Band bottom of a hexagonal array of antidots with plane group p6

A particle in the infinite continuum has H = −∇²/(4π²) + V. The cell is spanned by two unit vectors 120° apart. With centres in fractional coordinates, V = 25 in discs of radius 0.1 centred at (0.1, 0.35), (1/4, 0.9), (0.35, 1/4), (0.65, 3/4), (3/4, 0.1) and (0.9, 0.65); and V = 0 elsewhere. Bound its least energy E₀.

Bounds are rounded outwards (lower ones down, upper ones up), and each term in a sum's upper bound is rounded up. Percentage widths come from the printed numbers.

The discs fill f = 6×π×0.1²/(√3/2) ≈ 0.217656 of the cell. So ⟨V⟩ ≈ 5.4414, its variance is σ² ≈ 106.43, and 0 ≤ E₀ ≤ 5.45. Wave vectors are listed in the reciprocal basis, so exp(2πi G·r) is periodic for integers G = (h, j), and |G|² = (4/3)[h² + hj + j²]. The ground state is periodic, and every wave but the constant has kinetic energy t = |G|² ≥ 4/3. Temple's bound fails, since 4/3 doesn't exceed ⟨V⟩. Capping all those t at 4/3 lowers H to 4/3 + V minus 4/3 times the projector on the constant. So E is a lower bound if 4/3 + V − E is positive, with harmonic mean at least 4/3. At E = 0.27 that mean is 1/(0.217656/(4/3 + 24.73) + 0.782344/(4/3 − 0.27)) ≈ 1.344.

The Fourier coefficients are V(G) = V f F S, where F = 2J₁(x)/x at x = 2π|G| × radius, and S is the mean of exp(−2πi G·r) over the centres. Let w sum |V(G)|² over a set of equivalent G, so that by Parseval the w total σ². Off the constant, H ≥ t, so by the Schur complement any E below 4/3 with Σ w/(t − E) ≤ ⟨V⟩ − E is a lower bound. Try E = −3.13, with F and w calculated from unrounded values:

G | count | t | x | F | S | w | w/(t + 3.13) ≤
(1, 0) | 6 | 4/3 | 0.73 | 0.936 | 0.074 | 0.846 | 0.190
(1, 1) | 6 | 4 | 1.26 | 0.815 | −0.391 | 18.03 | 2.529
(2, 0) | 6 | 16/3 | 1.45 | 0.759 | −0.333 | 11.37 | 1.344
(1, 2) | 6 | 28/3 | 1.92 | 0.605 | 0.616 | 24.67 | 1.980
(2, 1) | 6 | 28/3 | 1.92 | 0.605 | −0.270 | 4.73 | 0.380
(3, 0) | 6 | 12 | 2.18 | 0.514 | 0.214 | 2.148 | 0.142
(2, 2) | 6 | 16 | 2.51 | 0.393 | 0.270 | 1.99 | 0.105
(1, 3) | 6 | 52/3 | 2.62 | 0.357 | 0.783 | 13.834 | 0.677
(3, 1) | 6 | 52/3 | 2.62 | 0.357 | −0.495 | 5.531 | 0.271

The remaining 23.28, or 22% of σ², has t ≥ 64/3 and adds at most 0.952. The total, 8.570, is under ⟨V⟩ − E ≥ 8.571, so E₀ ≥ −3.13, which is worse than 0.27, and even than min V.

Now keep all waves below t = Λ, and write [g] for a function's matrix in them. Schur's bound subtracts ([V²] − [V]²)/(Λ − E) from [V]. Capping the kinetic energy at Λ replaces [V] by [1/(Λ + V − E)]⁻¹ − Λ + E, since a positive g is at least [1/g]⁻¹. Either way, E is a lower bound if t plus that matrix has no eigenvalue below E.

waves | Λ | Ritz (upper) | Schur | capped | width/(⟨V⟩ − E₀) | time
1 | 4/3 | 5.45 | −7.14 | 0.27 | 129% | 4 ms
7 | 4 | 2.41 | −5.65 | 0.75 | 41% | 4 ms
19 | 28/3 | 1.93 | −1.73 | 1.17 | 19% | 5 ms
73 | 28 | 1.48 | 1.21 | 1.33 | 3.7% | 11 ms
199 | 76 | 1.433 | 1.389 | 1.397 | 0.90% | 51 ms
595 | 676/3 | 1.4221 | 1.4141 | 1.4146 | 0.19% | 0.5 s

So 1.4146 ≤ E₀ ≤ 1.4221. The table's percentages take ⟨V⟩ − E₀ as 4.0193. From 73 waves on, the width falls about as Λ^−1.4. The Ritz state has kinetic energy 1.1, and 1.4% of its weight in the discs, which fill 22%.

Second-order perturbation theory has Σw/t ≈ 0.635 + 4.508 + 2.132 + 2.643 + 0.507 + 0.179 + 0.124 + 0.798 + 0.319, plus at most 1.092. Its energy, in [−7.50, −6.40], is provably too low.

At other strengths:

V scaled by | ⟨V⟩ | capped, one wave | E₀ from 199 waves
−1 | −5.44 | −23.97 | [−17.10, −16.83]
0.25 | 1.36 | 0.24 | [0.822, 0.830]
1 | 5.44 | 0.27 | [1.397, 1.433]
4 | 21.77 | 0.28 | [1.72, 1.85]